Consistent marginals for the spin-½ XX bond-alternating chain with a staggered field along z

Each cell n ∈ ℤ has spins aₙ and bₙ of length ½ (ħ = 1), and

H = Σₙ [aˣₙbˣₙ + aʸₙbʸₙ + 0.5 (bˣₙaˣₙ₊₁ + bʸₙaʸₙ₊₁) + 0.1 aᶻₙ − 0.1 bᶻₙ].

Bound the ground-state energy per cell, e, by requiring a cluster's density matrix to look translation invariant.

Gaps and percentages come from the printed, rounded numbers, unless stated otherwise.

On the consecutive sites a₁, b₁, a₂, b₂, a₃ (written a₁…a₃), sharing each term equally among its copies gives

K = (1/2) (aˣ₁bˣ₁ + aʸ₁bʸ₁ + aˣ₂bˣ₂ + aʸ₂bʸ₂) + (1/4) (bˣ₁aˣ₂ + bʸ₁aʸ₂ + bˣ₂aˣ₃ + bʸ₂aʸ₃) + (1/30) (aᶻ₁ + aᶻ₂ + aᶻ₃) − (1/20) (bᶻ₁ + bᶻ₂),

whose translates add up to H. The lowest sectors of K begin at −41/120 ≈ −0.342 for total Sᶻ = −3/2 (5 states), −(21 + 5√7)/60 ≈ −0.5705 for −½ (10) and −0.537 for ½ (10). So e ≥ −0.5705 (bounds are verified and rounded outwards). Averaged over translations, the true state has the same reduced density matrix (marginal) on a₁b₁a₂ and a₂b₂a₃, and minimizing ⟨K⟩ under that condition raises the bound to −0.5485. To see what matters, each row below requires one more operator to have the same mean on all its copies in the cluster. Each was picked for its gain and simplicity, from up to 13 tried at that step.

operator | copies' means in the previous optimal density matrix | e ≥ | part of the full gain so far | lost if only this row is dropped (from unrounded values)
aᶻₙ | −0.10, −0.15, −0.40 | −0.5586 | 54% | 69%
aˣₙbˣₙ + aʸₙbʸₙ | −0.463, −0.412 | −0.5497 | 95% | 20%
bˣₙaˣₙ₊₁ + bʸₙaʸₙ₊₁ | −0.154, −0.189 | −0.5488 | 99% | 4%

The multipliers of these conditions add terms that cancel between translates. Rounded, they give the certificate

K′ = 0.21 (aˣ₁bˣ₁ + aʸ₁bʸ₁) + 0.79 (aˣ₂bˣ₂ + aʸ₂bʸ₂) + 0.3 (bˣ₁aˣ₂ + bʸ₁aʸ₂) + 0.2 (bˣ₂aˣ₃ + bʸ₂aʸ₃) − 0.005 aᶻ₁ + 0.11 aᶻ₂ − 0.005 aᶻ₃ − 0.05 bᶻ₁ − 0.05 bᶻ₂.

The lowest sectors of K′ begin at −0.54913 for total Sᶻ = −½, −0.54814 for ½ and −0.469 for 3/2. So e ≥ −0.5492. The last row's −0.5488 uses the multipliers before rounding, and the full −0.5485 uses all the conditions, in separate certificates.

On a₁…a₄, equal shares give −0.5624, and equal marginals on a₁…a₃ and a₂…a₄ give −0.5442.

operator | copies' means in the previous optimal density matrix | e ≥ | part of the full gain so far | lost if only this row is dropped (from unrounded values)
aᶻₙ | −0.10, −0.10, −0.15, −0.40 | −0.5534 | 49% | 57%
(aₙ·bₙ)(aₙ₊₁·bₙ₊₁) | 0.490, 0.414 | −0.5457 | 92% | 0.7%
bˣₙaˣₙ₊₁ + bʸₙaʸₙ₊₁ | −0.130, −0.165, −0.171 | −0.5450 | 96% | 4%
aˣₙbˣₙ + aʸₙbʸₙ | −0.453, −0.444, −0.451 | −0.5444 | 99% | 3%

Rounded, the multipliers of these conditions give

K″ = 0.2 (aˣ₁bˣ₁ + aʸ₁bʸ₁) + 0.48 (aˣ₂bˣ₂ + aʸ₂bʸ₂) + 0.32 (aˣ₃bˣ₃ + aʸ₃bʸ₃) + 0.2 (bˣ₁aˣ₂ + bʸ₁aʸ₂) + 0.2 (bˣ₂aˣ₃ + bʸ₂aʸ₃) + 0.1 (bˣ₃aˣ₄ + bʸ₃aʸ₄) + 0.06 aᶻ₂ + 0.04 aᶻ₃ − 0.04 bᶻ₁ − 0.02 bᶻ₂ − 0.04 bᶻ₃ + 0.1 (a₁·b₁)(a₂·b₂) − 0.1 (a₂·b₂)(a₃·b₃).

The lowest sectors of K″ begin at −0.54562 for total Sᶻ = −½, −0.544 for ½ and −0.533 for 3/2. So e ≥ −0.5457. The last row's −0.5444 uses the multipliers before rounding, and the full −0.5442 uses all the conditions, in separate certificates.

Matrix-product states of bond dimension χ give e ≤ −0.5336 (χ = 2), −0.54218 (χ = 4) and −0.54232 (χ = 8 to 32). The best product state found has −0.38167, so the correlation energy is about 0.16065. The table's three lower bounds impose no condition, equal means for the terms of H, and equal marginals. The gap from the third to −0.54232 is given relative to the correlation energy.

best cluster tried of each length | states | no condition | terms of H | marginals | gap | time
a₁b₁a₂ | 8 | −0.590 | −0.572 | −0.572 | 18% | 0.4 s
a₁…b₂ | 16 | −0.570 | −0.568 | −0.568 | 16% | 0.04 s
a₁…a₃ | 32 | −0.5705 | −0.5487 | −0.5485 | 3.8% | 0.05 s
a₁…b₃ | 64 | −0.558 | −0.5485 | −0.5485 | 3.8% | 0.08 s
a₁…a₄ | 128 | −0.5624 | −0.5443 | −0.5442 | 1.2% | 0.1 s
a₁…b₄ | 256 | −0.553 | −0.5442 | −0.5442 | 1.2% | 0.3 s
a₁…a₅ | 512 | −0.558 | −0.54298 | −0.54294 | 0.39% | 2 s

Hence −0.54294 ≤ e ≤ −0.54232. The lower bound comes from the marginals on a₁…a₅, by a separate certificate that is not printed. On a₁…a₅, operators outside H close 6% of the gap left at −0.54298.

uncertified mean | optimum on 5 spins | on 9 | trial state
aˣₙbˣₙ + aʸₙbʸₙ | −0.446 | −0.453 | −0.455
bˣₙaˣₙ₊₁ + bʸₙaʸₙ₊₁ | −0.165 | −0.138 | −0.132
aᶻₙ | −0.097 | −0.103 | −0.104
bᶻₙ | 0.097 | 0.103 | 0.104

The optimum has entropy 0.97 bits on a₁…a₃ but 1.19 on a₁b₁a₂, a drop that no translation-invariant state can have. On a₁…a₅ the drop is 0.22 bits.

With coefficient g on O = −aᶻₙ + bᶻₙ, equal marginals within a₁…b₄ and freshly optimized trial states with χ ≤ 16 give:

g | e ≥ | e ≤ | product state | gap | ⟨O⟩ at the optimum | in the trial state
−0.05 | −0.5366 | −0.5344 | −0.3767 | 1.4% | 0.103 | 0.106
−0.1 | −0.5442 | −0.54232 | −0.38167 | 1.2% | 0.202 | 0.208
−0.15 | −0.5566 | −0.5550 | −0.3900 | 0.97% | 0.293 | 0.300
−0.2 | −0.5734 | −0.5721 | −0.4017 | 0.76% | 0.376 | 0.382
−0.3 | −0.61811 | −0.61744 | −0.43500 | 0.37% | 0.513 | 0.517